Intermediate Hamiltonians for a harmonic trap with a soft Coulomb centre in two dimensions

In the continuum in two dimensions, H = −½∇² + V(r) (ħ = 1, unit mass), with V(r) = r²/2 − 20/√(1 + r²). Bound the lowest level E with |m| = 1 and with |m| = 2, by splitting off a solvable harmonic Hamiltonian H₀ and projecting the rest on N functions. Errors, in brackets, are relative to the kinetic energy.

Bounds are rounded outwards (lower ones down, upper ones up). Errors come from the printed numbers.

Write H = H₀ + W with W > 0. By Cauchy–Schwarz, W ≥ Σ|i⟩(B⁻¹)ᵢⱼ⟨j| for any N functions, where Bᵢⱼ = ⟨i|1/W|j⟩. Bazley takes H₀'s lowest eigenstates, so the levels are bounded below by those of an N×N matrix, but capped at the first level of H₀ that is left out. Ritz's upper bound uses ⟨i|W|j⟩ in place of B⁻¹. Integrals and eigenvalues are enclosed in interval arithmetic, and errors are measured from the middle of a validated node count's interval. The tables give that matrix's lowest eigenvalue, the cap, and the resulting bounds.

For |m| = 1, −12.5841 < E < −12.5840, with a kinetic energy near 3.00, and the next level is between −7.691 and −7.690, with a kinetic energy near 4.17. The base potential 0.5r² − 20.25 leaves W = 20.25 − 20/√(1 + r²). H₀'s levels begin −73/4, −65/4 and −57/4, and its first two reduced radial functions are r^(3/2) e^(−r²/2) and (1 − r²/2)r^(3/2) e^(−r²/2). In the first, ⟨1/W⟩ ≈ 0.1566516, whose inverse 6.38359 replaces ⟨W⟩ ≈ 7.82872. For N = 2, with normalized functions, B ≈ [[0.1566516, 0.06123440], [0.06123440, 0.1500711]] and B⁻¹ ≈ [[7.59499, −3.09903], [−3.09903, 7.92802]].
N | matrix's lowest | cap | lower | Ritz | lower, next level
1 | −11.866 | −65/4 | −16.25 (122%) | −10.42 (72%) | −16.25 (205%)
2 | −12.800 | −57/4 | −14.25 (56%) | −11.61 (32%) | −14.25 (157%)
3 | −12.975 | −49/4 | −12.98 (13%) | −12.11 (16%) | −12.25 (109%)
4 | −12.925 | −41/4 | −12.93 (12%) | −12.35 (7.8%) | −10.25 (61%)
6 | −12.742 | −6.25 | −12.75 (5.5%) | −12.525 (2.0%) | −7.99 (7.2%)
The cap sets the lower bound on E at N = 1 and 2.

Lowering the base to 0.5r² − 23 makes W more nearly constant, but lowers the caps. In its lowest state, ⟨1/W⟩ ≈ 0.1025504, whose inverse 9.75130 replaces ⟨W⟩ ≈ 10.5787. For N = 2, with normalized functions, B ≈ [[0.1025504, 0.02531418], [0.02531418, 0.09374125]] and B⁻¹ ≈ [[10.4477, −2.82134], [−2.82134, 11.4295]].
N | matrix's lowest | cap | lower | Ritz | lower, next level
1 | −11.249 | −19 | −19.00 (214%) | −10.42 (72%) | −19.0 (271%)
2 | −12.252 | −17 | −17.00 (147%) | −11.61 (32%) | −17.00 (223%)
3 | −12.5591 | −15 | −15.00 (81%) | −12.11 (16%) | −15.00 (175%)
4 | −12.6400 | −13 | −13.00 (14%) | −12.35 (7.8%) | −13.00 (127%)
6 | −12.6323 | −9 | −12.633 (1.6%) | −12.525 (2.0%) | −9.00 (31%)
The cap sets the lower bound on E at N = 1, 2, 3 and 4.
The lowered base gives the better lower bound on E at N = 6.

For |m| = 2, −9.6328 < E < −9.6327, with a kinetic energy near 3.89, and the next level is between −5.574 and −5.573, with a kinetic energy near 4.67. With the base 0.5r² − 20.25, H₀'s levels begin −69/4, −61/4 and −53/4, and its first two reduced radial functions are r^(5/2) e^(−r²/2) and (1 − r²/3)r^(5/2) e^(−r²/2). In the first, ⟨1/W⟩ ≈ 0.1133523, whose inverse 8.82205 replaces ⟨W⟩ ≈ 9.56596. For N = 2, with normalized functions, B ≈ [[0.1133523, 0.02879808], [0.02879808, 0.1112326]] and B⁻¹ ≈ [[9.44318, −2.44484], [−2.44484, 9.62314]].
N | matrix's lowest | cap | lower | Ritz | lower, next level
1 | −8.428 | −61/4 | −15.25 (144%) | −7.68 (50%) | −15.25 (207%)
2 | −9.394 | −53/4 | −13.25 (93%) | −8.72 (23%) | −13.25 (164%)
3 | −9.7079 | −45/4 | −11.25 (42%) | −9.18 (12%) | −11.25 (122%)
4 | −9.781 | −9.25 | −9.79 (4.0%) | −9.40 (6.0%) | −9.25 (79%)
6 | −9.7314 | −5.25 | −9.732 (2.6%) | −9.573 (1.5%) | −5.73 (3.4%)
The cap sets the lower bound on E at N = 1, 2 and 3.

Lowering the base to 0.5r² − 23 makes W more nearly constant, but lowers the caps. In its lowest state, ⟨1/W⟩ ≈ 0.0846506, whose inverse 11.8133 replaces ⟨W⟩ ≈ 12.3160. For N = 2, with normalized functions, B ≈ [[0.0846506, 0.0154205], [0.0154205, 0.0813210]] and B⁻¹ ≈ [[12.2359, −2.32024], [−2.32024, 12.7369]].
N | matrix's lowest | cap | lower | Ritz | lower, next level
1 | −8.187 | −18 | −18.00 (215%) | −7.68 (50%) | −18.0 (266%)
2 | −9.149 | −16 | −16.00 (164%) | −8.72 (23%) | −16.0 (223%)
3 | −9.501 | −14 | −14.00 (112%) | −9.18 (12%) | −14.00 (180%)
4 | −9.62562 | −12 | −12.00 (61%) | −9.40 (6.0%) | −12.00 (138%)
6 | −9.6628 | −8 | −9.663 (0.78%) | −9.573 (1.5%) | −8.00 (52%)
The cap sets the lower bound on E at N = 1, 2, 3 and 4.
The lowered base gives the better lower bound on E at N = 6.